Raising a lower bound with T1 and T2 operators, a few at a time: 6 electrons in 5 orbitals of nitromethane with its C–H7 bond stretched to 1.25 Å

Nitromethane (CH₃NO₂, SMILES C[N+](=O)[O-], with its heavy atoms numbered from the left), with its C–H7 bond stretched from 1.09 to 1.25 Å. Bond lengths in Å: C–N 1.47; C–H5 1.09. We keep 6 electrons in 5 localized RHF/6-31G orbitals, and freeze the other 26. Filled in the mean field: 1 = σ(C–N), 2 = σ(C–H5), 3 = p(O4). Empty: 4 = σ*(C–N), 5 = σ*(C–H5).

Let a_p and b_p remove an up and a down electron from orbital p, and E_pq = a_p†a_q + b_p†b_q. Then H = Σ h_pq E_pq + ½ Σ (pq|rs) (E_pq E_rs − δ_qr E_ps) is defined by these rounded integrals, with h_pq = h_qp and (pq|rs) = (qp|rs) = (rs|pq). Any others are set to zero. That can drop small repulsion integrals, apart from their mean field, which we add to h. With that and the rounding, this H is only a model of the active space. Energies are in millihartree.
h11 = −3214, h22 = −2642, h33 = −2388, h44 = −2161, h55 = −1726, h12 = −145, h13 = 80, h14 = 52, h15 = −35, h23 = −15, h24 = −102, h25 = −201, h34 = −35, h35 = −3, h45 = −54
(11|11) = 775, (11|22) = 398, (11|33) = 328, (11|44) = 656, (11|55) = 388, (22|22) = 684, (22|33) = 210, (22|44) = 444, (22|55) = 632, (33|33) = 771, (33|44) = 304, (33|55) = 204, (44|44) = 632, (44|55) = 434, (55|55) = 635
(12|12) = 15, (13|13) = 4, (14|14) = 164, (15|15) = 13, (24|24) = 26, (25|25) = 156, (34|34) = 11, (45|45) = 23
(11|12) = 17, (11|13) = 5, (11|14) = −94, (11|23) = 4, (11|24) = 38, (11|25) = 86, (11|34) = 28, (11|45) = 18, (22|12) = 16, (22|13) = 12, (22|14) = 81, (22|15) = 24, (22|23) = 2, (22|24) = 9, (22|25) = 2, (22|34) = 25, (22|35) = 4, (22|45) = 13, (33|12) = 4, (33|13) = −18, (33|14) = −51, (33|15) = −2, (33|23) = 3, (33|24) = 13, (33|25) = 20, (33|34) = −54, (33|35) = −3, (33|45) = 6, (44|12) = 13, (44|13) = 9, (44|14) = −18, (44|23) = 3, (44|24) = 24, (44|25) = 105, (44|34) = 31, (44|45) = 7, (55|12) = 9, (55|13) = 13, (55|14) = 83, (55|15) = 20, (55|24) = 3, (55|25) = −22, (55|34) = 25, (55|35) = 3, (55|45) = 7
(12|14) = 8, (12|15) = 12, (12|23) = 2, (12|24) = 16, (12|25) = 9, (12|35) = 2, (12|45) = 14, (13|14) = 14, (13|25) = 5, (13|34) = 2, (14|15) = 7, (14|24) = −5, (14|25) = 35, (14|34) = 9, (14|45) = −7, (15|23) = 2, (15|24) = 13, (15|25) = −5, (15|35) = 2, (15|45) = 15, (23|24) = 3, (23|25) = 2, (23|45) = 2, (24|25) = 6, (24|35) = 2, (24|45) = 21, (25|34) = 9, (25|45) = −6, (35|45) = 3

E₀ is the lowest energy of this finite-basis H for N↑ = 3 up and N↓ = 3 down electrons. Write u_p = a_p†a_p and d_p = b_p†b_p for the occupations. ⟨H⟩ is linear in the moments, the expectation values of normal-ordered products, which make up the reduced density matrices (RDMs). As H is real, we can take the state to be real, so that a product and its adjoint have the same moment. We also average every state over exchanging up and down, so that ⟨d1⟩ = ⟨u1⟩ and so on. Minimizing ⟨H⟩ over all values of the moments that meet a chosen set of necessary conditions is a semidefinite program, and gives a lower bound (the variational 2-RDM method, or bootstrap).

The N-representability conditions that we impose are:
- Sum rules: ⟨(N↑ − 3)X⟩ = ⟨(N↓ − 3)X⟩ = 0, where X is 1, a_p†a_q or b_p†b_q.
- The square O†O has ⟨O†O⟩ ≥ 0 for every real combination O of the operators in a chosen basis, so that their moment matrix ⟨A†B⟩ is positive semidefinite. It has a block for each way of changing N↑ and N↓, up to exchanging them: a†a (with b†b and 1), a†b, aa, ba, a†a†, a†b†, a and a†. Complete blocks give the P (pair), Q (hole pair) and G (particle–hole) conditions.

For a cubic operator O, the three-body terms cancel in the anticommutator {O†, O} = O†O + OO†, which we take as its square. So ⟨{O†, O}⟩ ≥ 0 is one more condition on the same moments (Erdahl). Cubic operators in the basis get blocks of their own, with entries ⟨{A†, B}⟩. The blocks are a†aa (with b†ba) and b†aa, which if complete give the T2 condition, and aaa and baa, which give T1.

This H is small enough to diagonalize, so we do that first. To make a trial state, we take the main kets of the exact lowest state, and optimize and round their amplitudes. This trial state, which we don't normalize, gives an upper bound. In its kets, pq creates the singlet pair a_p†b_q† + a_q†b_p†, and pp creates a_p†b_p†.
ψ = 1000|11 22 33⟩ − 90|11 33 55⟩ − 82|22 33 44⟩ − 12|11 33 44⟩ + 10|12 33 45⟩ + 10|13 22 44⟩ − 8|12 33 44⟩ + 8|33 44 55⟩ − 7|12 33 55⟩ − 7|14 25 33⟩ − 6|11 22 44⟩ − 6|11 25 34⟩ + 6|14 22 33⟩ − 4|22 33 55⟩ − 3|11 25 33⟩ − 2|11 24 33⟩ − 2|11 24 35⟩ − 2|11 33 45⟩ − 2|22 33 45⟩ − |13 44 55⟩ + |15 33 44⟩ + |24 33 55⟩ + |25 33 44⟩
Its energy is U ≈ −10582.166, and its correlation energy, counted from its first ket, is 30. The orbitals hold 1.99, 1.98, 2.00, 0.02 and 0.02 electrons, each rounded separately. By the gap we mean U minus the lower bound, and by a gain or loss a rise or fall of the lower bound. We also use E₀ to judge our progress and decide when to stop.

We start with every linear and quadratic operator in the basis. The bound is then −10583.100.

At each step we look for single operators or small groups that would rule out the current minimizer, and shortlist them, mainly by cheap estimates that use ψ. We try each candidate by solving again, and keep the one that raises the bound most per operator. Those that we show or work through are picked afterwards: the winner, and a sample that favours large gains and violations. Choices are made before rounding, and ties or very near ties are broken arbitrarily. Gains, losses and computed bounds follow from the rounded gaps, so a very small gain or loss shows as zero. Moments, matrix entries, weights and other diagnostics are each rounded from unrounded values, so they can disagree in the last digits, or show as zero when small. Numbers are computed in floating point unless they are called proved. Proved bounds are rounded outwards, and the windows between them come from the printed numbers, as do percentages. By the minimizer we mean the optimal moments, taken near their analytic centre if they aren't unique.

The dual solution is a certificate: it writes ⟨H⟩ as the bound plus nonnegative terms, such as weighted squares. A term's slack is its value in ψ, so the slacks add up to the gap and show where the bound, or ψ, falls short. In a tight certificate, an operator's square can therefore have a large weight only if the operator nearly annihilates ψ. A certificate's split into squares isn't unique, so squares that we quote in different places can come from different splits. If a square averages to −v at the minimizer, forcing it up to zero should raise the bound by about kv²/2, where k is its stiffness. A new operator often gains more than that, since it allows other squares too. One extra solve gives the stiffness of every square: 1/k = gᵀ(∇²Φ)⁻¹g, where g is the gradient of that average with respect to the independent moments, and Φ = −μ Σ log det is the interior-point solver's barrier, summed over the blocks and scalar inequalities, at the central path's point with μ = gap/200.

Step 1. The gap is 0.934. We try 13 candidates, and show 9.
Slack in each block or other part of the certificate, leaving out any that rounds to zero: a†a 0.56, a†b 0.12, ba 0.07, a†a† 0.07, a†b† 0.11.
Terms with most slack, taking at most one from each block: the square of u2 + d2 + 0.99 u5 − 1.49 + … with weight 166 has 0.35; the square of a1†a4† − 0.14 a3†a4† + 0.14 a2†a5† + 0.09 a1†a3† + … with weight 774 has 0.07.
add | lowest eigenvector of the enlarged matrix | eigenvalue −v | eigenvector's square in ψ | k | kv²/2 | gain
a1†a4a2, b1†b2a4, b4†b5a4 | b4†b5a4 + 0.2 b1†b2a4 − 0.2 a1†a4a2 | −0.00075 | 0.00021 | 440000 | 0.12 | 0.191
b1†a4a2, b2†a5a2 | b2†a5a2 − 0.2 b1†a4a2 | −0.00040 | 0.00016 | 2000000 | 0.16 | 0.149
b1†a5a2 | b1†a5a2 | −0.000039 | 0.00017 | 3000000 | 0.002 | 0.003
b4†a4a1, b4†a5a2, b5†a4a2 | 0.8 b4†a4a1 − 0.5 b4†a5a2 − 0.2 b5†a4a2 | −0.00058 | 0.00010 | 2600000 | 0.44 | 0.402
b4a4a1, b5a5a1, b4a5a2 | 0.9 b4a5a2 − 0.4 b4a4a1 + 0.2 b5a5a1 | −0.00058 | 0.000084 | 2600000 | 0.44 | 0.381
b5a4a1, b4a4a2, b5a5a2 | 0.7 b5a5a2 − 0.6 b5a4a1 − 0.2 b4a4a2 | −0.00054 | 0.00011 | 1800000 | 0.26 | 0.337
b5a5a1, b5a4a2, b4a5a2 | 0.7 b4a5a2 + 0.6 b5a4a2 + 0.2 b5a5a1 | −0.00068 | 0.00012 | 600000 | 0.14 | 0.264
b5a5a1, b4a5a2 | b4a5a2 + 0.2 b5a5a1 | −0.00045 | 0.000063 | 1900000 | 0.19 | 0.220
b4a5a2 | b4a5a2 | −0.000043 | 0.00022 | 3500000 | 0.003 | 0.007
We keep b4†a4a1, b4†a5a2 and b5†a4a2. Since b5†a4a2 takes an electron from the nearly empty σ*(C–N), and its adjoint takes an electron from the nearly empty σ*(C–H5), both nearly annihilate ψ, and its square averages to only 0.015 there. The new certificate has b5†a4a2 in the square of b4†a4a1 − 0.73 b4†a5a2 − 0.21 b5†a4a2, with weight 668.

Step 2. The gap is 0.532. We try 29 candidates, and show 10.
Terms with most slack: the square of u5 + d5 + 0.99 u2 − 1.58 + … with weight 136 has 0.12; the square of b4†a4a1 − 0.73 b4†a5a2 − 0.21 b5†a4a2 with weight 668 has 0.06; the square of b4a4 + 0.44 b5a5 + 0.09 b4a1 + 0.09 b1a4 + … with weight 309 has 0.038.
(a) The minimizer has ⟨a1†a5†a4a2⟩ = −0.0035 (−0.0029 in ψ; coefficient −84 in ⟨H⟩, counting every term with this moment). For A = b2†b1a4 and B = b5†b4a4,
⟨{A†, A}⟩ = ⟨u2⟩ − ⟨u1u2⟩ + ⟨u1d4⟩ − ⟨u2d4⟩ = 0.000776
⟨{A†, B}⟩ = ⟨a1†a5†a4a2⟩ = −0.00351, ⟨{B†, B}⟩ = ⟨u5⟩ − ⟨u4u5⟩ + ⟨u4d4⟩ − ⟨u4d5⟩ = 0.0146
So O = A + 0.24B has ⟨{O†, O}⟩ = −0.000068, against 0.00041 in ψ.
Adding b2†b1a4 and b5†b4a4 would give the enlarged matrix the lowest eigenvalue −0.000060, whose eigenvector's square has stiffness 510000, which suggests a gain of 0.001. They gain 0.002.
(b) The minimizer has ⟨u4d5⟩ = 0.0010 (0.0005 in ψ) and ⟨a2†b2†b4a4⟩ = −0.022 (−0.012 in ψ; coefficient 52 in ⟨H⟩). For A = b4†a5a2 and B = b2†a5a4,
⟨{A†, A}⟩ = ⟨u4⟩ + ⟨u2u5⟩ − ⟨u2d4⟩ − ⟨u4d5⟩ = 0.00030
⟨{A†, B}⟩ = −⟨a2†b2†b4a4⟩ = 0.0221, ⟨{B†, B}⟩ = ⟨u2⟩ − ⟨u2d4⟩ − ⟨u2d5⟩ + ⟨u4u5⟩ = 0.98
So O = A − 0.02B has ⟨{O†, O}⟩ = −0.00019, against 0.00019 in ψ.
Adding b2†a5a4 would give eigenvalue −0.00022 and stiffness 1600000, so we expect 0.039. It gains 0.092.
(c) The minimizer has ⟨u1u5⟩ = 0.0079 (0.0084 in ψ) and ⟨a1†a5†a4a2⟩ = −0.0035 (−0.0029 in ψ; coefficient −84 in ⟨H⟩). For A = b5†a5a1 and B = b5†a4a2,
⟨{A†, A}⟩ = ⟨u5⟩ + ⟨u1u5⟩ − ⟨u1d5⟩ − ⟨u5d5⟩ = 0.00041
⟨{A†, B}⟩ = ⟨a1†a5†a4a2⟩ = −0.0035, ⟨{B†, B}⟩ = ⟨u5⟩ + ⟨u2u4⟩ − ⟨u2d5⟩ − ⟨u4d5⟩ = 0.014
So O = A + 0.2B has ⟨{O†, O}⟩ = −0.00043, against 0.000085 in ψ.
Adding b5†a5a1 would give eigenvalue −0.00061 and stiffness 440000, so we expect 0.082. It gains 0.090.
Gains from other candidates: b1†a3a1 → 0.013; b2†a2a1 → 0.017; b2†a4a1 → 0.014; b5a4a1, b4a5a1 and b4a4a2 → 0.063; b5a5a1 and b5a4a2 → 0.055; b2a5a2 and b4a5a4 → 0.063; b2a5a4 → 0.001.
We keep b2†a5a4, which takes two electrons from σ*(C–N) and σ*(C–H5) and puts one into σ(C–H5). To see why b4†a5a2 and b2†a5a4 go together, note that (b4†a5a2)†|11 33 44⟩ = −(b2†a5a4)†|11 22 33⟩. These kets have amplitudes −12 and 1000 in ψ, so they cancel in the adjoint of b4†a5a2 − 0.012 b2†a5a4. Its square averages to 0.00013 in ψ, against 0.00027 for b4†a5a2 alone. The new certificate has b2†a5a4 in the square of b4†a4a1 − 0.91 b4†a5a2 − 0.16 b5†a4a2 + 0.013 b2†a5a4, with weight 646, and its cross terms with b2†a5a4 supply 15 of the coefficient 52 of ⟨a2†b2†b4a4⟩ in ⟨H⟩.

Step 3. The gap is 0.440. We try 29 candidates, and show 8.
Slack by part: a†a 0.203, a†b 0.034, ba 0.038, a†a† 0.024, a†b† 0.059, b†aa 0.082.
The minimizer has ⟨a2†b2†b4a4⟩ = −0.016 (−0.012 in ψ; coefficient 52 in ⟨H⟩). For A = b2a5a2 and B = b4a5a4,
⟨{A†, A}⟩ = 1 − 2⟨u2⟩ − ⟨u5⟩ + ⟨u2u5⟩ + ⟨u2d2⟩ + ⟨u2d5⟩ = 0.00004
⟨{A†, B}⟩ = ⟨a2†b2†b4a4⟩ = −0.0159, ⟨{B†, B}⟩ = 1 − 2⟨u4⟩ − ⟨u5⟩ + ⟨u4u5⟩ + ⟨u4d4⟩ + ⟨u4d5⟩ = 0.98
So O = A + 0.02B has ⟨{O†, O}⟩ = −0.00020, against 0.000086 in ψ.
Adding b2a5a2 and b4a5a4 would give eigenvalue −0.00022 and stiffness 1900000, so we expect 0.046. They gain 0.027, though neither helps alone.
Other candidates:
add | eigenvector | −v | in ψ | k | kv²/2 | gain
b1†a4a2 | 0.8 b4†a4a1 − 0.6 b4†a5a2 − 0.1 b5†a4a2 − 0.05 b1†a4a2 + … | −0.000034 | 0.000077 | 16000000 | 0.009 | 0.019
b2†a2a1 | 0.7 b2†a2a1 − 0.6 b4†a4a1 + 0.4 b4†a5a2 + 0.04 b5†a4a2 + … | −0.00023 | 0.000073 | 720000 | 0.019 | 0.020
b4†a5a1, b4†a4a2 | b4†a4a2 + 0.2 b4†a5a1 + 0.1 b4†a5a2 − 0.1 b4†a4a1 + … | −0.00026 | 0.00010 | 380000 | 0.013 | 0.020
b4†a4a3 | 0.9 b4†a4a1 − 0.4 b4†a5a2 + 0.3 b4†a4a3 − 0.1 b5†a4a2 + … | −0.000043 | 0.000033 | 6300000 | 0.006 | 0.016
b4†a5a4 | 0.7 b4†a5a4 + 0.6 b4†a4a1 + 0.3 b4†a5a2 − 0.08 b5†a4a2 + … | −0.000062 | 0.00013 | 330000 | 0.001 | 0.001
b5†a5a1 | 0.8 b5†a5a1 − 0.4 b4†a4a1 + 0.3 b5†a4a2 + 0.2 b4†a5a2 + … | −0.00046 | 0.00010 | 390000 | 0.041 | 0.046
b5†a5a4 | 0.6 b5†a5a4 + 0.6 b4†a4a1 − 0.4 b4†a5a2 − 0.1 b5†a4a2 + … | −0.00012 | 0.000086 | 690000 | 0.005 | 0.007
We keep b5†a5a1, which takes two electrons from σ(C–N) and σ*(C–H5) and puts one into σ*(C–H5).

Step 4. The gap is 0.394. We try 31 candidates, and show 8.
Terms with most slack: the square of a2†a5 + b2†b5 − 0.97 u5 + 1.62 + … with weight 120 has 0.10; the square of b4†a4a1 − b4†a5a2 − 0.19 b5†a4a2 − 0.07 b5†a5a1 + … with weight 604 has 0.08.
(a) For A = b2†a2a1, B = b4†a4a1 and C = b4†a5a2,
⟨{A†, A}⟩ = ⟨u2⟩ + ⟨u1u2⟩ − ⟨u1d2⟩ − ⟨u2d2⟩ = 0.00009
⟨{A†, B}⟩ = −⟨a2†b4†b2a4⟩ = 0.00032, ⟨{B†, B}⟩ = ⟨u4⟩ + ⟨u1u4⟩ − ⟨u1d4⟩ − ⟨u4d4⟩ = 0.0004
⟨{A†, C}⟩ = ⟨a1†b4†b2a5⟩ = −0.00027, ⟨{B†, C}⟩ = ⟨a1†a4†a5a2⟩ = −0.00017, ⟨{C†, C}⟩ = ⟨u4⟩ + ⟨u2u5⟩ − ⟨u2d4⟩ − ⟨u4d5⟩ = 0.0002
So O = A − 0.5B + 0.5C has ⟨{O†, O}⟩ = −0.00027, against 0.00011 in ψ.
Adding b2†a2a1 would give eigenvalue −0.00024 and stiffness 1100000, so we expect 0.032. It gains 0.048.
(b) The minimizer has ⟨u4d5⟩ = 0.0010 (0.0005 in ψ) and ⟨u4d4⟩ = 0.00743 (0.00718 in ψ). For A = b4†a5a4 and B = b2†a4a1,
⟨{A†, A}⟩ = ⟨u4⟩ + ⟨u4u5⟩ − ⟨u4d4⟩ − ⟨u4d5⟩ = 0.00006
⟨{A†, B}⟩ = ⟨a1†b4†b2a5⟩ = −0.00027, ⟨{B†, B}⟩ = ⟨u2⟩ + ⟨u1u4⟩ − ⟨u1d2⟩ − ⟨u2d4⟩ = 0.00021
So O = A + 0.8B has ⟨{O†, O}⟩ = −0.00024, against 0.00012 in ψ.
Adding b2†a4a1 and b4†a5a4 would give eigenvalue −0.00022 and stiffness 810000, so we expect 0.020. They gain 0.034, and separately they gain 0.010 and 0.000.
(c) The minimizer has ⟨u4⟩ = 0.00797 (0.00772 in ψ) and ⟨u2d4⟩ = 0.00692 (0.00712 in ψ). For A = b2a5a4 and B = b4a5a2,
⟨{A†, A}⟩ = 1 − ⟨u2⟩ − ⟨u4⟩ − ⟨u5⟩ + ⟨u2d4⟩ + ⟨u2d5⟩ + ⟨u4u5⟩ = 0.00002
⟨{A†, B}⟩ = ⟨a2†b4†b2a4⟩ = −0.00032, ⟨{B†, B}⟩ = 1 − ⟨u2⟩ − ⟨u4⟩ − ⟨u5⟩ + ⟨u2u5⟩ + ⟨u2d4⟩ + ⟨u4d5⟩ = 0.00029
So O = A + 0.7B has ⟨{O†, O}⟩ = −0.00029, against 0.000041 in ψ.
Adding b4a5a2 and b2a5a4 would give eigenvalue −0.00019 and stiffness 640000, so we expect 0.012. They gain 0.009, though neither helps alone.
Gains from other candidates: b1†a4a2 → 0.017; b1†a5a2 → 0.003; b2†a5a2 → 0.007; b5†a2a1 → 0.004; b5†a4a1 → 0.009.
We keep b2†a2a1, which takes two electrons from σ(C–N) and σ(C–H5) and puts one into σ(C–H5).

Step 5. The gap is 0.346. We try 30 candidates, and show 11.
(a) For A = b2a5a2 and B = b4a5a4,
⟨{A†, A}⟩ = 1 − 2⟨u2⟩ − ⟨u5⟩ + ⟨u2u5⟩ + ⟨u2d2⟩ + ⟨u2d5⟩ = 0.000100
⟨{A†, B}⟩ = ⟨a2†b2†b4a4⟩ = −0.0129, ⟨{B†, B}⟩ = 1 − 2⟨u4⟩ − ⟨u5⟩ + ⟨u4u5⟩ + ⟨u4d4⟩ + ⟨u4d5⟩ = 0.98
So O = A + 0.01B has ⟨{O†, O}⟩ = −0.000060, against 0.000028 in ψ.
Adding b2a5a2 and b4a5a4 would give eigenvalue −0.000069 and stiffness 4700000, so we expect 0.011. They gain 0.014, though neither helps alone.
(b) The minimizer has ⟨a1†b5†b4a2⟩ = −0.0022 (−0.0017 in ψ; coefficient 56 in ⟨H⟩) and ⟨u1a2†a4⟩ = −0.009 (−0.002 in ψ; coefficient 120 in ⟨H⟩). For A = b4†a4a1, B = b4†a5a2, C = b5†a4a2 and D = b4†a2a1,
⟨{A†, A}⟩ = ⟨u4⟩ + ⟨u1u4⟩ − ⟨u1d4⟩ − ⟨u4d4⟩ = 0.000365
⟨{A†, B}⟩ = ⟨a1†a4†a5a2⟩ = −0.000150, ⟨{B†, B}⟩ = ⟨u4⟩ + ⟨u2u5⟩ − ⟨u2d4⟩ − ⟨u4d5⟩ = 0.00021
⟨{A†, C}⟩ = −⟨a1†b5†b4a2⟩ = 0.00223, ⟨{B†, C}⟩ = −⟨a4†b4†b5a5⟩ = −0.00125, ⟨{C†, C}⟩ = ⟨u5⟩ + ⟨u2u4⟩ − ⟨u2d5⟩ − ⟨u4d5⟩ = 0.0147
⟨{A†, D}⟩ = ⟨u1a2†a4⟩ − ⟨d4a2†a4⟩ = −0.0089, ⟨{B†, D}⟩ = −⟨u2a1†a5⟩ + ⟨d4a1†a5⟩ = 0.0042, ⟨{C†, D}⟩ = ⟨a1†b5†b4a4⟩ = 0.000, ⟨{D†, D}⟩ = ⟨u4⟩ + ⟨u1u2⟩ − ⟨u1d4⟩ − ⟨u2d4⟩ = 0.98
So O = A − 0.5B − 0.2C + 0.01D has ⟨{O†, O}⟩ = −0.00011, against 0.00015 in ψ.
Adding b4†a2a1 would give eigenvalue −0.00014 and stiffness 1400000, so we expect 0.014. It gains 0.039.
Gains from other candidates: b1†a3a1 → 0.014; b1†a4a2 → 0.038; b1†a4a3 → 0.002; b2†a4a1 → 0.013; b2†a4a1, b4†a5a4 and b5†a5a2 → 0.031; b2†a4a2 → 0.010; b4†a4a2 → 0.002; b4†a4a3 → 0.030; b5†a5a3 → 0.012.
We keep b4†a2a1, which takes two electrons from σ(C–N) and σ(C–H5) and puts one into σ*(C–N). The new certificate has b4†a2a1 in the square of b4†a5a2 − 0.84 b4†a4a1 + 0.36 b2†a2a1 − 0.004 b4†a2a1 + …, with weight 642.

Step 6. The gap is 0.307. We try 30 candidates, and show 9.
For A = b2a5a2 and B = b4a5a4,
⟨{A†, A}⟩ = 1 − 2⟨u2⟩ − ⟨u5⟩ + ⟨u2u5⟩ + ⟨u2d2⟩ + ⟨u2d5⟩ = 0.00005
⟨{A†, B}⟩ = ⟨a2†b2†b4a4⟩ = −0.0117, ⟨{B†, B}⟩ = 1 − 2⟨u4⟩ − ⟨u5⟩ + ⟨u4u5⟩ + ⟨u4d4⟩ + ⟨u4d5⟩ = 0.98
So O = A + 0.01B has ⟨{O†, O}⟩ = −0.000086, against 0.000028 in ψ.
Adding b2a5a2 and b4a5a4 would give eigenvalue −0.000084 and stiffness 4400000, so we expect 0.016. They gain 0.018, though neither helps alone.
Other candidates:
add | eigenvector | −v | in ψ | k | kv²/2 | gain
b1†a4a1, b5†a5a4 | 0.8 b5†a5a4 + 0.4 b1†a4a1 − 0.3 b4†a5a2 + 0.3 b4†a4a1 + … | −0.00015 | 0.000055 | 660000 | 0.007 | 0.010
b1†a5a1 | 0.6 b5†a5a1 + 0.6 b4†a4a1 − 0.4 b4†a5a2 + 0.2 b1†a5a1 + … | −0.000021 | 0.000049 | 3500000 | 0.001 | 0.002
b2†a4a1 | 0.7 b2†a4a1 + 0.6 b5†a5a1 + 0.3 b2†a2a1 − 0.1 b4†a4a1 + … | −0.000057 | 0.000051 | 580000 | 0.001 | 0.001
b2†a4a2 | 0.8 b5†a5a1 − 0.5 b4†a4a1 + 0.3 b5†a4a2 − 0.2 b2†a4a2 + … | −0.000020 | 0.00015 | 2900000 | 0.001 | 0.002
b4†a4a3 | 0.8 b4†a4a1 − 0.4 b5†a5a1 + 0.4 b4†a4a3 − 0.2 b5†a4a2 + … | −0.000090 | 0.00010 | 4600000 | 0.019 | 0.032
b5†a4a1 | 0.8 b4†a5a2 + 0.4 b2†a2a1 + 0.4 b5†a4a1 − 0.2 b5†a5a1 + … | −0.000036 | 0.00014 | 4500000 | 0.003 | 0.007
b5†a5a3 | 0.7 b4†a4a1 − 0.5 b5†a5a1 − 0.3 b5†a5a3 + 0.3 b2†a2a1 + … | −0.000067 | 0.00015 | 2200000 | 0.005 | 0.012
b5†a5a4 | 0.7 b5†a5a4 + 0.5 b4†a4a1 − 0.4 b5†a5a1 − 0.3 b4†a5a2 + … | −0.000094 | 0.000080 | 800000 | 0.004 | 0.006
We keep b4†a4a3, which takes two electrons from p(O4) and σ*(C–N) and puts one into σ*(C–N).

Step 7. The gap is 0.275. We try 28 candidates, and show 7.
Slack by part: a†a 0.129, a†b 0.012, ba 0.012, a†a† 0.030, a†b† 0.037, b†aa 0.055.
add | eigenvector | −v | in ψ | k | kv²/2 | gain
b1†a4a1, b2†a5a1, b5†a5a4 | 0.7 b5†a5a4 + 0.5 b1†a4a1 − 0.3 b5†a5a1 + 0.3 b4†a4a1 + … | −0.00018 | 0.000081 | 550000 | 0.009 | 0.019
b1†a5a4 | 0.8 b4†a5a2 − 0.4 b5†a5a1 + 0.2 b4†a4a1 + 0.01 b1†a5a4 + … | −0.000087 | 0.00011 | 4800000 | 0.018 | 0.019
b2†a4a1 | 0.8 b2†a4a1 + 0.4 b5†a5a1 − 0.3 b4†a4a1 − 0.2 b4†a4a3 + … | −0.000081 | 0.000061 | 740000 | 0.002 | 0.003
b2†a5a1 | 0.8 b5†a5a1 − 0.4 b4†a4a1 − 0.3 b4†a5a2 + 0.05 b2†a5a1 + … | −0.000028 | 0.00015 | 4400000 | 0.002 | 0.003
b5†a5a3 | 0.7 b4†a5a2 − 0.6 b5†a5a1 − 0.2 b5†a5a3 + 0.2 b2†a2a1 + … | −0.0000069 | 0.00016 | 2600000 | <0.001 | 0.000
b5†a5a4 | 0.7 b5†a5a4 − 0.4 b5†a5a1 + 0.4 b4†a4a1 − 0.3 b4†a5a2 + … | −0.00010 | 0.000064 | 740000 | 0.004 | 0.005
b2a5a2, b4a5a4 | b2a5a2 + 0.011 b4a5a4 | −0.000086 | 0.000024 | 4900000 | 0.018 | 0.018
We keep b1†a5a4, which takes two electrons from σ*(C–N) and σ*(C–H5) and puts one into σ(C–N).

Step 8. The gap is 0.256. We try 28 candidates, and show 8.
(a) The minimizer has ⟨u4d5⟩ = 0.00077 (0.00050 in ψ). For A = b4†a5a2, B = b4†a5a1, C = b1†a5a4 and D = b2†a5a4,
⟨{A†, A}⟩ = ⟨u4⟩ + ⟨u2u5⟩ − ⟨u2d4⟩ − ⟨u4d5⟩ = 0.000204
⟨{A†, B}⟩ = ⟨u5a1†a2⟩ − ⟨d4a1†a2⟩ = 0.00002, ⟨{B†, B}⟩ = ⟨u4⟩ + ⟨u1u5⟩ − ⟨u1d4⟩ − ⟨u4d5⟩ = 0.0147
⟨{A†, C}⟩ = −⟨a1†b2†b4a4⟩ = −0.0076, ⟨{B†, C}⟩ = −⟨a1†b1†b4a4⟩ = 0.082, ⟨{C†, C}⟩ = ⟨u1⟩ − ⟨u1d4⟩ − ⟨u1d5⟩ + ⟨u4u5⟩ = 0.98
⟨{A†, D}⟩ = −⟨a2†b2†b4a4⟩ = 0.0114, ⟨{B†, D}⟩ = −⟨a1†b2†b4a4⟩ = −0.008, ⟨{C†, D}⟩ = ⟨a1†a2⟩ − ⟨d4a1†a2⟩ − ⟨d5a1†a2⟩ = 0.00, ⟨{D†, D}⟩ = ⟨u2⟩ − ⟨u2d4⟩ − ⟨u2d5⟩ + ⟨u4u5⟩ = 0.98
So O = A − 0.1B + 0.016C − 0.01D has ⟨{O†, O}⟩ = −0.000054, against 0.000024 in ψ.
Adding b4†a5a1 would give eigenvalue −0.000090 and stiffness 7900000, so we expect 0.032. It gains 0.034.
(b) For A = b2a5a2 and B = b4a5a4,
⟨{A†, A}⟩ = 1 − 2⟨u2⟩ − ⟨u5⟩ + ⟨u2u5⟩ + ⟨u2d2⟩ + ⟨u2d5⟩ = 0.000070
⟨{A†, B}⟩ = ⟨a2†b2†b4a4⟩ = −0.0114, ⟨{B†, B}⟩ = 1 − 2⟨u4⟩ − ⟨u5⟩ + ⟨u4u5⟩ + ⟨u4d4⟩ + ⟨u4d5⟩ = 0.98
So O = A + 0.01B has ⟨{O†, O}⟩ = −0.000060, against 0.000028 in ψ.
Adding b2a5a2 and b4a5a4 would give eigenvalue −0.000061 and stiffness 5300000, so we expect 0.010. They gain 0.011, though neither helps alone.
Gains from other candidates: b1†a4a1 → 0.004; b1†a5a2 → 0.012; b2†a5a1 → 0.003; b4†a5a4 → 0.004; b5†a5a2 → 0.008; b5†a5a4 → 0.011.
We keep b4†a5a1, which takes two electrons from σ(C–N) and σ*(C–H5) and puts one into σ*(C–N). Since b4†a5a1 takes an electron from the nearly empty σ*(C–H5), and its adjoint puts an electron into the nearly full σ(C–N), both nearly annihilate ψ, and its square averages to only 0.015 there. The new certificate has b4†a5a1 in the square of b4†a5a2 + 0.41 b4†a4a1 + 0.22 b4†a4a3 + 0.09 b5†a5a1 − 0.08 b4†a5a1 + …, with weight 664, and its cross terms with b4†a5a1 supply 10 of the coefficient 28 of ⟨d5a4†a5⟩ in ⟨H⟩.

Step 9. The gap is 0.222. We try 30 candidates.
Terms with most slack: the square of a2†a5 + b2†b5 − 0.68 a1†a4 − 0.68 b1†b4 + … with weight 270 has 0.07; the square of b4†a4a1 − 0.74 b4†a5a2 − 0.27 b5†a5a1 + 0.26 b4†a4a3 + … with weight 676 has 0.020.
As a check, we then solve for each operator not yet in block b†aa, with these gains: b1†a2a1 → 0.002; b1†a3a1 → 0.002; b1†a4a1 → 0.009; b1†a5a1 → 0.001; b1†a3a2 → 0.000; b1†a4a2 → 0.004; b1†a5a2 → 0.016; b1†a4a3 → 0.001; b1†a5a3 → 0.001; b2†a3a1 → 0.000; b2†a4a1 → 0.007; b2†a5a1 → 0.003; b2†a3a2 → 0.004; b2†a4a2 → 0.009; b2†a5a2 → 0.007; b2†a4a3 → 0.000; b2†a5a3 → 0.000; b3†a2a1 → 0.001; b3†a3a1 → 0.003; b3†a4a1 → 0.000; b3†a5a1 → 0.000; b3†a3a2 → 0.000; b3†a4a2 → 0.000; b3†a5a2 → 0.000; b3†a4a3 → 0.001; b3†a5a3 → 0.000; b3†a5a4 → 0.003; b4†a3a1 → 0.001; b4†a3a2 → 0.001; b4†a4a2 → 0.002; b4†a5a3 → 0.001; b4†a5a4 → 0.007; b5†a2a1 → 0.002; b5†a3a1 → 0.000; b5†a4a1 → 0.001; b5†a3a2 → 0.000; b5†a5a2 → 0.004; b5†a4a3 → 0.002; b5†a5a3 → 0.002; b5†a5a4 → 0.017.
The best of these is also the best of our candidates. We keep b5†a5a4, which takes two electrons from σ*(C–N) and σ*(C–H5) and puts one into σ*(C–H5).

Step 10. The gap is 0.205. We try 30 candidates, and show 10.
Slack by part: a†a 0.107, a†b 0.014, ba 0.006, a†a† 0.015, a†b† 0.029, b†aa 0.034.
add | eigenvector | −v | in ψ | k | kv²/2 | gain
b1†a3a1 | 0.6 b5†a5a4 + 0.5 b2†a2a1 + 0.5 b4†a4a1 + 0.2 b1†a3a1 + … | −0.000013 | 0.000045 | 4600000 | <0.001 | 0.002
b1†a4a1 | 0.8 b5†a5a4 + 0.5 b1†a4a1 − 0.3 b2†a2a1 + 0.2 b4†a4a1 + … | −0.00014 | 0.000062 | 510000 | 0.005 | 0.009
b1†a5a1 | 0.9 b4†a4a1 + 0.3 b4†a4a3 − 0.2 b4†a5a2 + 0.2 b1†a5a1 + … | −0.000016 | 0.000027 | 4400000 | 0.001 | 0.002
b1†a5a2 | 0.6 b1†a5a2 − 0.5 b4†a5a2 − 0.4 b5†a5a4 − 0.4 b5†a5a1 + … | −0.000047 | 0.000036 | 3300000 | 0.004 | 0.011
b2†a4a1 | 0.7 b2†a4a1 − 0.6 b4†a4a1 + 0.3 b2†a2a1 − 0.2 b4†a4a3 + … | −0.00014 | 0.000042 | 550000 | 0.005 | 0.007
b2†a3a2 | 0.8 b2†a2a1 + 0.4 b5†a5a4 − 0.3 b2†a3a2 + 0.1 b4†a4a1 + … | −0.000046 | 0.000030 | 1800000 | 0.002 | 0.003
b3†a3a1 | 0.6 b4†a4a1 + 0.5 b2†a2a1 + 0.4 b3†a3a1 + 0.3 b5†a5a4 + … | −0.000012 | 0.000012 | 7200000 | 0.001 | 0.003
b5†a4a1 | 0.6 b4†a4a1 + 0.4 b5†a4a1 + 0.4 b5†a5a4 + 0.3 b4†a4a3 + … | −0.000038 | 0.000063 | 740000 | 0.001 | 0.003
b5†a5a2 | 0.7 b5†a5a2 + 0.5 b5†a5a4 − 0.4 b4†a5a2 − 0.2 b5†a5a1 + … | −0.00014 | 0.000024 | 370000 | 0.004 | 0.005
b5a4a1, b1a5a4 | 0.8 b1a5a4 − 0.6 b5a4a1 | −0.00014 | 0.000053 | 430000 | 0.004 | 0.003
We keep b1†a5a2, which takes two electrons from σ(C–H5) and σ*(C–H5) and puts one into σ(C–N). The new certificate has b1†a5a2 in the square of b4†a5a2 − 0.51 b4†a4a1 + 0.47 b5†a5a1 − 0.37 b1†a5a2 + …, with weight 453, and its cross terms with b1†a5a2 supply all of the coefficient 332 of ⟨d5a1†a4⟩ in ⟨H⟩.

Step 11. The gap is 0.194. We try 30 candidates, and show 6.
add | eigenvector | −v | in ψ | k | kv²/2 | gain
b1†a4a1 | 0.8 b5†a5a4 + 0.5 b1†a4a1 − 0.3 b2†a2a1 + 0.2 b4†a4a1 + … | −0.00012 | 0.000062 | 460000 | 0.003 | 0.008
b2†a4a1 | 0.7 b2†a4a1 − 0.6 b4†a4a1 + 0.2 b2†a2a1 − 0.2 b4†a4a3 + … | −0.00013 | 0.000035 | 590000 | 0.005 | 0.008
b2†a5a2 | 0.7 b4†a5a2 + 0.5 b2†a5a2 − 0.4 b1†a5a2 + 0.2 b5†a5a1 + … | −0.00011 | 0.000037 | 810000 | 0.005 | 0.009
b3†a5a4 | 0.9 b4†a5a2 − 0.2 b5†a5a1 − 0.2 b4†a4a1 + 0.003 b3†a5a4 + … | −0.0000065 | 0.000021 | 48000000 | 0.001 | 0.004
b5†a5a2 | 0.7 b5†a5a2 + 0.5 b5†a5a4 − 0.4 b4†a5a2 − 0.2 b5†a5a1 + … | −0.00015 | 0.000023 | 360000 | 0.004 | 0.005
b5a4a1, b1a5a4 | 0.8 b1a5a4 − 0.6 b5a4a1 | −0.00014 | 0.000053 | 380000 | 0.004 | 0.002
We keep b2†a5a2, which takes two electrons from σ(C–H5) and σ*(C–H5) and puts one into σ(C–H5). The new certificate has b2†a5a2 in the square of b4†a4a1 − 0.62 b4†a5a2 + 0.37 b1†a5a2 − 0.14 b2†a5a2 + …, with weight 409, and its cross terms with b2†a5a2 supply 43 of the coefficient 64 of ⟨d2a1†a2⟩ in ⟨H⟩.

Step 12. The gap is 0.185. We try 32 candidates, and show 9.
add | eigenvector | −v | in ψ | k | kv²/2 | gain
b1†a4a1, b5†a4a1 | 0.6 b5†a5a4 + 0.4 b5†a4a1 + 0.4 b1†a4a1 + 0.3 b4†a4a1 + … | −0.00012 | 0.000066 | 590000 | 0.004 | 0.011
b2†a4a1 | 0.7 b2†a4a1 + 0.5 b5†a5a4 − 0.4 b1†a5a2 + 0.3 b4†a4a1 + … | −0.000042 | 0.000033 | 1900000 | 0.002 | 0.004
b2†a5a1 | 0.6 b4†a5a2 − 0.5 b5†a5a1 − 0.4 b5†a5a4 − 0.07 b2†a5a1 + … | −0.000020 | 0.000018 | 9600000 | 0.002 | 0.004
b2†a5a1, b4†a5a4, b5†a5a2 | 0.6 b5†a5a2 − 0.5 b4†a5a4 − 0.4 b5†a5a1 − 0.3 b1†a5a2 + … | −0.00016 | 0.000017 | 710000 | 0.009 | 0.022
b4†a4a2 | 0.7 b4†a4a2 + 0.4 b1†a5a2 + 0.4 b4†a4a1 − 0.3 b5†a5a4 + … | −0.00012 | 0.000045 | 790000 | 0.006 | 0.009
b4†a5a4 | 0.7 b4†a5a4 + 0.6 b5†a5a1 + 0.2 b2†a2a1 − 0.2 b2†a5a2 + … | −0.000085 | 0.000044 | 610000 | 0.002 | 0.003
b5†a4a1 | 0.6 b5†a5a4 + 0.5 b5†a4a1 + 0.5 b4†a4a1 − 0.3 b1†a5a2 + … | −0.000060 | 0.000071 | 840000 | 0.002 | 0.004
b5†a5a2 | 0.8 b5†a5a2 − 0.5 b4†a5a2 + 0.2 b2†a5a2 − 0.2 b1†a5a2 + … | −0.000094 | 0.000020 | 550000 | 0.002 | 0.004
b5a4a2, b4a5a2 | 0.9 b4a5a2 − 0.5 b5a4a2 | −0.000014 | 0.000011 | 11000000 | 0.001 | 0.002
We keep b4†a4a2, which takes two electrons from σ(C–H5) and σ*(C–N) and puts one into σ*(C–N). The new certificate has b4†a4a2 in the square of b4†a4a2 + 0.92 b4†a4a1 + 0.45 b1†a5a2 − 0.16 b5†a4a2 + …, with weight 58, and its cross terms with b4†a4a2 supply 19 of the coefficient 52 of ⟨d2a4†a5⟩ in ⟨H⟩.

Step 13. The gap is 0.176. We try 31 candidates, and show 8.
add | eigenvector | −v | in ψ | k | kv²/2 | gain
b1†a2a1, b2†a5a1, b5†a5a2 | 0.7 b5†a5a2 + 0.5 b1†a2a1 − 0.4 b1†a5a2 + 0.2 b2†a2a1 + … | −0.00012 | 0.000043 | 560000 | 0.004 | 0.012
b1†a4a3 | 0.8 b4†a4a1 + 0.4 b4†a5a2 + 0.3 b4†a4a3 − 0.03 b1†a4a3 + … | −0.0000043 | 0.000015 | 63000000 | 0.001 | 0.001
b3†a4a3 | 0.7 b4†a4a1 − 0.4 b5†a5a4 + 0.3 b4†a4a3 − 0.2 b3†a4a3 + … | −0.0000039 | 0.000016 | 30000000 | <0.001 | 0.001
b3†a5a4 | 0.8 b4†a4a2 + 0.5 b4†a5a2 − 0.2 b2†a5a2 + 0.006 b3†a5a4 + … | −0.000030 | 0.000040 | 8800000 | 0.004 | 0.007
b4†a5a3 | 0.9 b4†a4a2 + 0.2 b4†a5a1 − 0.2 b2†a5a2 + 0.08 b4†a5a3 + … | −0.000053 | 0.000027 | 5500000 | 0.008 | 0.006
b4†a5a4 | 0.7 b4†a5a4 + 0.5 b4†a4a2 − 0.3 b4†a4a1 − 0.3 b2†a5a2 + … | −0.000084 | 0.000043 | 930000 | 0.003 | 0.005
b5†a5a2 | 0.8 b5†a5a2 + 0.3 b5†a5a4 − 0.3 b1†a5a2 − 0.3 b4†a5a2 + … | −0.000060 | 0.000014 | 570000 | 0.001 | 0.003
b5a4a2, b4a5a2 | 0.9 b4a5a2 − 0.5 b5a4a2 | −0.000011 | 0.000010 | 10000000 | 0.001 | 0.001
We keep b3†a5a4, which takes two electrons from σ*(C–N) and σ*(C–H5) and puts one into p(O4).

Step 14. The gap is 0.169. We try 31 candidates, and show 9.
add | eigenvector | −v | in ψ | k | kv²/2 | gain
b1†a5a1 | 0.5 b5†a5a1 + 0.5 b4†a5a2 + 0.5 b2†a2a1 − 0.2 b1†a5a1 + … | −0.000012 | 0.000016 | 4900000 | <0.001 | 0.002
b2†a4a1 | 0.6 b2†a4a1 + 0.4 b5†a5a4 − 0.4 b4†a4a2 + 0.3 b4†a4a1 + … | −0.000036 | 0.000036 | 2900000 | 0.002 | 0.005
b2†a5a1 | 0.7 b5†a5a4 − 0.6 b4†a5a2 + 0.2 b4†a4a2 + 0.07 b2†a5a1 + … | −0.000018 | 0.000020 | 8600000 | 0.001 | 0.004
b2†a5a3 | 0.9 b5†a5a4 − 0.4 b1†a5a2 − 0.3 b4†a5a2 + 0.04 b2†a5a3 + … | −0.0000086 | 0.000032 | 10000000 | <0.001 | 0.002
b4†a5a3 | 0.9 b4†a4a2 + 0.2 b4†a5a1 − 0.2 b2†a5a2 + 0.08 b4†a5a3 + … | −0.000048 | 0.000012 | 8000000 | 0.009 | 0.007
b4†a5a4 | 0.7 b4†a5a4 + 0.5 b4†a4a2 − 0.3 b4†a4a1 − 0.2 b2†a5a2 + … | −0.000087 | 0.000036 | 710000 | 0.003 | 0.006
b5†a3a2 | 0.9 b5†a5a4 − 0.4 b1†a5a2 + 0.2 b4†a4a2 − 0.003 b5†a3a2 + … | −0.0000071 | 0.000033 | 10000000 | <0.001 | 0.001
b5†a5a2 | 0.8 b5†a5a2 − 0.4 b1†a5a2 + 0.3 b5†a5a4 − 0.2 b4†a5a2 + … | −0.000070 | 0.000020 | 600000 | 0.001 | 0.003
b5a4a2, b4a5a2 | 0.9 b4a5a2 − 0.5 b5a4a2 | −0.000010 | 0.000010 | 9900000 | <0.001 | 0.001
We keep b4†a5a3, which takes two electrons from p(O4) and σ*(C–H5) and puts one into σ*(C–N).

Step 15. The gap is 0.162. We try 31 candidates, and show 7.
add | eigenvector | −v | in ψ | k | kv²/2 | gain
b1†a2a1, b2†a5a1, b5†a5a2 | 0.6 b5†a5a2 − 0.6 b1†a5a2 + 0.4 b1†a2a1 + 0.2 b2†a5a2 + … | −0.00012 | 0.000035 | 740000 | 0.005 | 0.012
b2†a3a2 | 0.9 b2†a2a1 − 0.3 b2†a3a2 + 0.2 b5†a5a4 + 0.1 b1†a5a2 + … | −0.000052 | 0.000034 | 1800000 | 0.002 | 0.003
b2†a4a2 | 0.8 b5†a5a4 + 0.3 b4†a4a1 − 0.3 b2†a4a2 − 0.2 b4†a4a2 + … | −0.000033 | 0.000011 | 6000000 | 0.003 | 0.007
b3†a4a3 | 0.7 b4†a4a1 − 0.4 b5†a5a4 + 0.3 b1†a5a2 − 0.1 b3†a4a3 + … | −0.0000031 | 0.000015 | 34000000 | <0.001 | 0.001
b4†a5a4 | 0.7 b4†a5a4 + 0.4 b4†a4a2 − 0.4 b4†a4a1 + 0.3 b4†a5a2 + … | −0.000094 | 0.000026 | 650000 | 0.003 | 0.007
b5†a5a2 | 0.8 b5†a5a2 − 0.4 b1†a5a2 + 0.3 b5†a5a4 + 0.2 b2†a5a2 + … | −0.000073 | 0.000024 | 710000 | 0.002 | 0.004
b5a4a2, b2a5a4 | 0.9 b2a5a4 + 0.3 b5a4a2 | −0.000029 | 0.000018 | 5700000 | 0.002 | 0.003
We keep b2†a4a2, which takes two electrons from σ(C–H5) and σ*(C–N) and puts one into σ(C–H5).

Step 16. The gap is 0.155. We try 31 candidates, and show 7.
Terms with most slack: the square of a2†a5 + b2†b5 + 0.15 u4 + 0.15 d4 + … with weight 429 has 0.042; the square of b4†a4a1 − 0.86 b4†a5a2 + 0.22 b4†a4a3 + 0.19 b1†a5a2 + … with weight 729 has 0.015; the square of a1†a4† + 0.47 a2†a5† − 0.37 a3†a4† + 0.1 a2†a4† + … with weight 421 has 0.010.
(a) For A = b2a5a4 and B = b5a4a2,
⟨{A†, A}⟩ = 1 − ⟨u2⟩ − ⟨u4⟩ − ⟨u5⟩ + ⟨u2d4⟩ + ⟨u2d5⟩ + ⟨u4u5⟩ = 0.000056
⟨{A†, B}⟩ = −⟨a2†b5†b2a5⟩ = −0.000258, ⟨{B†, B}⟩ = 1 − ⟨u2⟩ − ⟨u4⟩ − ⟨u5⟩ + ⟨u2u4⟩ + ⟨u2d5⟩ + ⟨u4d5⟩ = 0.00073
So O = A + 0.3B has ⟨{O†, O}⟩ = −0.000033, against 0.000027 in ψ.
Adding b5a4a2 and b2a5a4 would give eigenvalue −0.000031 and stiffness 4900000, so we expect 0.002. They gain 0.002, though neither helps alone.
(b) The minimizer has ⟨d2a2†a4⟩ = −0.0023 (−0.0019 in ψ; coefficient 36 in ⟨H⟩). For A = b4†a5a4, B = b2†a5a2, C = b4†a5a2 and D = b4†a4a2,
⟨{A†, A}⟩ = ⟨u4⟩ + ⟨u4u5⟩ − ⟨u4d4⟩ − ⟨u4d5⟩ = 0.000086
⟨{A†, B}⟩ = −⟨a2†b4†b2a4⟩ = 0.000125, ⟨{B†, B}⟩ = ⟨u2⟩ + ⟨u2u5⟩ − ⟨u2d2⟩ − ⟨u2d5⟩ = 0.00033
⟨{A†, C}⟩ = ⟨u5a2†a4⟩ − ⟨d4a2†a4⟩ = −0.000114, ⟨{B†, C}⟩ = ⟨a2†a4⟩ − ⟨d2a2†a4⟩ − ⟨d5a2†a4⟩ = 0.00002, ⟨{C†, C}⟩ = ⟨u4⟩ + ⟨u2u5⟩ − ⟨u2d4⟩ − ⟨u4d5⟩ = 0.00026
⟨{A†, D}⟩ = −⟨u4a2†a5⟩ + ⟨d4a2†a5⟩ = −0.000117, ⟨{B†, D}⟩ = −⟨a2†b4†b5a4⟩ = 0.00008, ⟨{C†, D}⟩ = ⟨u2a4†a5⟩ − ⟨d4a4†a5⟩ = −0.00001, ⟨{D†, D}⟩ = ⟨u4⟩ + ⟨u2u4⟩ − ⟨u2d4⟩ − ⟨u4d4⟩ = 0.00076
So O = A − 0.4B + 0.4C + 0.2D has ⟨{O†, O}⟩ = −0.000048, against 0.000068 in ψ.
Adding b4†a5a4 would give eigenvalue −0.000083 and stiffness 900000, so we expect 0.003. It gains 0.006.
Gains from other candidates: b1†a4a1, b5†a4a1 and b5†a4a3 → 0.010; b1†a4a3 → 0.001; b2†a5a1 and b5†a5a2 → 0.010; b3†a4a1, b5†a4a1 and b5†a4a3 → 0.009; b5†a4a1 → 0.002.
We keep b4†a5a4, which takes two electrons from σ*(C–N) and σ*(C–H5) and puts one into σ*(C–N).

Step 17. The gap is 0.149. We try 31 candidates, and show 10.
Slack by part: a†a 0.074, a†b 0.006, ba 0.003, a†a† 0.012, a†b† 0.021, b†aa 0.033.
add | eigenvector | −v | in ψ | k | kv²/2 | gain
b1†a2a1 | 0.6 b1†a2a1 − 0.5 b1†a5a2 − 0.3 b4†a5a4 + 0.3 b2†a2a1 + … | −0.000048 | 0.000053 | 1700000 | 0.002 | 0.003
b1†a2a1, b1†a3a2 | 0.8 b1†a2a1 − 0.4 b1†a5a2 − 0.2 b4†a5a4 + 0.2 b2†a2a1 + … | −0.00010 | 0.000015 | 1500000 | 0.008 | 0.009
b1†a2a1, b1†a3a2, b2†a5a1 | 0.8 b1†a2a1 − 0.5 b1†a5a2 + 0.2 b2†a5a2 + 0.2 b2†a2a1 + … | −0.00013 | 0.000009 | 1100000 | 0.009 | 0.016
b1†a2a1, b1†a3a2, b2†a5a1, b5†a5a2 | 0.6 b1†a2a1 − 0.5 b1†a5a2 + 0.4 b5†a5a2 + 0.3 b2†a5a2 + … | −0.00015 | 0.000009 | 910000 | 0.010 | 0.024
b1†a2a1, b2†a5a1, b5†a5a2 | 0.6 b1†a5a2 − 0.5 b5†a5a2 − 0.4 b1†a2a1 − 0.3 b2†a5a2 + … | −0.00012 | 0.000026 | 950000 | 0.007 | 0.016
b1†a4a1, b2†a5a1, b5†a5a2 | 0.6 b5†a5a2 − 0.5 b1†a5a2 + 0.3 b2†a5a2 − 0.3 b2†a4a2 + … | −0.00010 | 0.000010 | 1500000 | 0.008 | 0.017
b3†a3a2 | 0.6 b4†a5a2 − 0.6 b4†a4a2 − 0.2 b5†a5a1 − 0.2 b3†a3a2 + … | −0.0000034 | 0.000011 | 19000000 | <0.001 | 0.000
b3†a5a3 | 0.8 b4†a5a4 + 0.3 b1†a5a2 + 0.3 b4†a4a2 + 0.2 b3†a5a3 + … | −0.0000089 | 0.000017 | 8300000 | <0.001 | 0.001
b5†a5a2 | 0.7 b5†a5a2 − 0.4 b1†a5a2 − 0.3 b4†a5a4 + 0.3 b5†a5a4 + … | −0.000062 | 0.000014 | 1600000 | 0.003 | 0.005
b5a4a2, b2a5a4 | 0.9 b2a5a4 + 0.3 b5a4a2 | −0.000011 | 0.000015 | 9900000 | 0.001 | 0.001
We keep b1†a2a1, b1†a3a2, b2†a5a1 and b5†a5a2.

In tables, O combines the new operators, and perhaps some already in the basis, so that its square has a negative average at the minimizer.

Steps 18 and 19, showing only what we keep:
step | gap | add | O | ⟨{O†, O}⟩ | in ψ | gain
18 | 0.125 | b5†a2a1 | (no short one found with round coefficients and a sizeable violation) | – | – | 0.008
19 | 0.117 | b1†a5a1, b1†a4a2, b3†a5a1, b3†a4a2 | (no short one found with round coefficients and a sizeable violation) | – | – | 0.038

With 27 operators added, the bound is −10582.245 and the gap is 0.079. We stop here, because little is left to gain in this way.

To judge what completing one block would gain, we can add up kv²/2 over the negative eigenvectors that it would have at the last minimizer:
block | lowest eigenvalue | Σ kv²/2 | gain
a†aa | −0.00012 | 0.14 | 0.054
b†aa | −0.000052 | 0.021 | 0.035
aaa | 0 | 0 | 0.000
baa | −0.000054 | 0.016 | 0.027
Completing every cubic block would leave a gap of 0.025.

To see which of the first 18 choices still matter, we take each out of the final basis in turn:
operators | gain when added | loss if removed now
b4†a4a1, b4†a5a2, b5†a4a2 | 0.402 | 0.106
b2†a5a4 | 0.092 | 0.049
b5†a5a1 | 0.046 | 0.001
b2†a2a1 | 0.048 | 0.001
b4†a2a1 | 0.039 | 0.004
b4†a4a3 | 0.032 | 0.004
b1†a5a4 | 0.019 | 0.034
b4†a5a1 | 0.034 | 0.022
b5†a5a4 | 0.017 | 0.002
b1†a5a2 | 0.011 | 0.016
b2†a5a2 | 0.009 | 0.014
b4†a4a2 | 0.009 | 0.009
b3†a5a4 | 0.007 | 0.007
b4†a5a3 | 0.007 | 0.010
b2†a4a2 | 0.007 | 0.002
b4†a5a4 | 0.006 | 0.008
b1†a2a1, b1†a3a2, b2†a5a1, b5†a5a2 | 0.024 | 0.047
b5†a2a1 | 0.008 | 0.025

The sum-of-squares certificate for the conditions that we chose, rounded to rational numbers and verified in exact arithmetic, proves E₀ ≥ −10582.246. These are some of its main squares:
weight | operator | slack
1399 | a1†b1† + 0.08 a4†b4† + 0.05 a1†b2† + 0.05 a2†b1† + … | 0.004
517 | a2†a5 + 0.82 b2†b5 + 0.23 a1†a4 − 0.42 + … | 0.024
1057 | b4†a5a2 − 0.23 b1†a5a2 + 0.08 b2†a5a2 − 0.08 b4†a5a1 + … | 0.004
521 | b2†a5a2 + 0.39 b5†a5a2 − 0.22 b1†a5a1 + 0.21 b1†a2a1 + … | 0.002
482 | b1†a5a1 − 0.55 b4†a5a4 − 0.48 b4†a4a2 − 0.25 b5†a5a4 + … | 0.002
183 | b4†a4a2 − 0.48 b4†a5a4 + 0.34 b1†a5a2 − 0.3 b5†a5a4 + … | 0.001
Note that a1†b1†|22 33 44⟩ = a4†b4†|11 22 33⟩. These kets have amplitudes −82 and 1000 in ψ, so they cancel in a1†b1† + 0.082 a4†b4†. Its square averages to 0.000028 in ψ, against 0.0067 for a1†b1† alone.

With the trial state, we have proved −10582.246 ≤ E₀ ≤ −10582.166, a window of 0.080, or 0.27% of ψ's correlation energy. Our earlier diagonalization gave E₀ ≈ −10582.191, so the lower bound is off by 0.055 and the upper by 0.025.